Deep tunnelling of CD₃ in acetyl fluoride

The CD₃ group of acetyl fluoride (SMILES CC(=O)F) turns about its C–C bond. In cm⁻¹, on 2π-periodic functions,

H = −3 d²/dφ² + V, V = 353(1 − cos 3φ)/2 − 2(1 − cos 6φ)/2.

V was fitted to MP2/def2-TZVPP energies along a relaxed scan, and F = 3 comes from the reduced moment of inertia; the rounded numbers define H.

The ground state, of energy E₀, has period 2π/3. The lowest level whose state gains a phase exp(2πi/3) over that angle lies higher by δ. Bound δ without subtracting two energies. All claims are about this model, not about experiment.

Bounds on E₀, δ and the integrals M and R are rounded outwards (lower ones down, upper ones up), but the tabulated q± and ψ± to the nearest. Ratios, percentages and bounds on δ come from the printed numbers.

Put θ = 3φ, let ψ be the ground state, and write M = ∫ψ² dθ and R = ∫ψ⁻² dθ over one period. Write the other state as fψ, with f(θ + 2π) = exp(2πi/3)f(θ). Then δ = min 27∫ψ²|f′|²/∫ψ²|f|². Over any period f changes by √3|f|, so by Cauchy–Schwarz 3|f|² ≤ R∫ψ²|f′|², and δ ≥ 81/(MR). Since 4·2 < 353, V rises all the way from θ = 0 to π, and ψ falls. Now try f = 1 + (exp(2πi/3) − 1)t, with t(θ) = R⁻¹∫₀^θ ψ⁻². It has |f|² = 1 − 3t(1 − t), and ψ²t ≤ θ/R up to π, so ∫ψ²|f|² ≥ M − 3π²/R and δ ≤ 81/(MR − 3π²).

A rough E₀ is enough. With c = cos θ, exp(1.66c) has local energy 100.0988 − 131.68c + 76.4012c² ≥ 43.3, which is Barta's lower bound. The state cos^6(θ/2) has ⟨c⟩ = 6/7 and energy 27·6²/44 + 353/14 − 2·13/(7·8) ≈ 22.09 + 25.21 − 0.46. So 43.3 ≤ E₀ ≤ 46.9.

Start at the barrier top with ψ = 1, ψ′ = 0, and follow ψ″ = qψ, q = (V − E₀)/27, into the well. By Sturm's comparison a larger q makes ψ larger. On 6 steps of 30°, use q₊ = (max V − 43.3)/27 or q₋ = (min V − 46.9)/27, with values of ψ± at each step's end:

θ | V | q₋ | q₊ | ψ₋ | ψ₊
180° to 150° | 353.0 to 328.9 | 10.44 | 11.47 | 2.81 | 3.03
150° to 120° | 328.9 to 263.3 | 8.013 | 10.58 | 12.7 | 16.5
120° to 90° | 263.3 to 174.5 | 4.726 | 8.146 | 45.3 | 78.4
90° to 60° | 174.5 to 86.8 | 1.476 | 4.859 | 111 | 282
60° to 30° | 86.8 to 23.1 | −0.8798 | 1.609 | 178 | 707
30° to 0° | 23.1 to 0.0 | −1.737 | −0.7464 | held | 1160

The first entries are cosh(3.232π/6) and cosh(3.387π/6). ψ₋ is held constant from the step on which it would turn down, since the true ψ keeps rising. Integrating exactly, M ≤ 2∫ψ₊² ≤ 1260000 and R ≤ 2∫ψ₋⁻² ≤ 0.623, which already proves δ ≥ 0.000103 cm⁻¹. The table refines the steps, and its starred rows use 46.611 ≤ E₀ ≤ 46.613, from 9 plane waves and a Schur complement.

steps | M | R | δ | upper/lower | time
6 | [63900, 1260000] | [0.591, 0.623] | [0.000103, 0.00215] | 21 | 1 ms
20 | [194000, 521000] | [0.5929, 0.6012] | [0.000258, 0.000705] | 2.7 | 2 ms
100 | [273000, 377000] | [0.5940, 0.5986] | [0.000358, 0.000500] | 1.40 | 6 ms
500 | [292000, 353000] | [0.5943, 0.5982] | [0.000383, 0.000467] | 1.22 | 40 ms
2500 | [296000, 349000] | [0.5944, 0.5981] | [0.000388, 0.000461] | 1.19 | 200 ms
2500* | [300400, 302600] | [0.597754, 0.597791] | [0.0004477, 0.0004512] | 1.0078 | 200 ms
20000* | [301360, 301640] | [0.5977690, 0.5977755] | [0.00044921, 0.00044972] | 1.0011 | 1.3 s

At 2500 steps the rough E₀ accounts for 96% of ln(upper/lower). In the end E₀ is known to 0.002 cm⁻¹ and δ to 5.1×10⁻⁷, or 0.11% of itself; subtraction would need both levels to 9 digits (uncertified, it gives 0.00044943). Half a tunnelling period of the CD₃ group in acetyl fluoride is about 3.7×10⁻⁸ s. Mathieu's deep-well formula 162·√(2/π)·s^(3/4)·exp(−4√s), with s = 353/27 ≈ 13.0741 and the term −2(1 − cos 6φ)/2 ignored, gives 0.000465, or 1.04 times the lower bound.

Gaps and ratios use the printed bounds unless stated. Intermediate decimals and uncertified values are each rounded from full precision. The final bounds are the row with 20000 steps, and the worked staircase is the first row.